Is there a gap in a qutrit chain with the moves 01 ↔ 10 and 02 ↔ 20?

Each site of an infinite chain has the states |0⟩, |1⟩, |2⟩, and H = Σhᵢ, where hᵢ acts on 2 consecutive sites as P₁ + P₂ + P₃, with orthogonal projectors on
P₁: |01⟩ − 2|10⟩
P₂: 2|02⟩ − |20⟩
P₃: the span of |11⟩, |12⟩, |21⟩
Bound Δ, the infimum of the positive spectrum over all finite defects and domain walls between zero-energy states.

Lower bounds on the levels εₘ are rounded down.

The moves conserve the counts N(1) and N(2). Up to period 3, the repeating patterns on which no term acts are 0 and 2.

Upper bounds. H maps a finite defect in such patterns only to other shapes and positions of it, and any positive level among these is at least Δ (z is the Bloch phase per step, tried at ±1). A search of hundreds of defects for low levels gave this example:
- …000 1 000… only hops, in steps of 1. On it 5H = 5 − 2z − 2z⁻¹. At z = 1 this is 1/5.

On 3 sites, h₁+h₂ splits the strings on which it acts into connected classes:
001 010 100 (and 2 more with this spectrum): [[1,−2,0], [−2,5,−2], [0,−2,4]]/5, eigenvalues 0, 3/5, 7/5
011 101 110: [[6,−2,0], [−2,5,−2], [0,−2,9]]/5, eigenvalues 3/5, 7/5, 2
012 102 120: [[6,−2,0], [−2,8,−2], [0,−2,6]]/5, eigenvalues 4/5, 6/5, 2
021 201 210: [[9,−2,0], [−2,2,−2], [0,−2,9]]/5, eigenvalues 1/5, 9/5, 2
111 (and 4 more with this spectrum): 2
122 (and 1 more with this spectrum): 1

Lower bounds. Let εₘ be the least nonzero level of m consecutive terms with open ends. Terms more than 1 apart commute, so their products are ≥ 0, and ‖h‖ ≤ 1. Squaring the block and adding its translates, as Knabe did, then gives Δ ≥ (mεₘ − 1)/(m − 1), which no length below makes positive. A semidefinite program also looks for a γ for which H² − γH splits into positive m-term pieces and positive distant products, so Δ ≥ γ.
m | largest matrix | εₘ ≥ | in the class of | unknowns in the program | γ | seconds
2 | 3 | 1/5 | 021 | 5 | fails (≈ −0.24) | 0.03
3 | 6 | 0.0550 | 0021 | 34 | fails (≈ −0.074) | 0.05
4 | 10 | 0.0164 | 00021 | 181 | fails (≈ −0.022) | 0.1
5 | 20 | 0.00502 | 000021 | 926 | fails (≈ −0.0061) | 0.9
6 | 35 | 0.00151 | 0000021 | 4789 | fails (≈ −0.0016) | 26
7 | 70 | 0.000449 | 00000021 | – | not run | 0.7

So Δ ≤ 1/5, and none of these lower bounds is positive.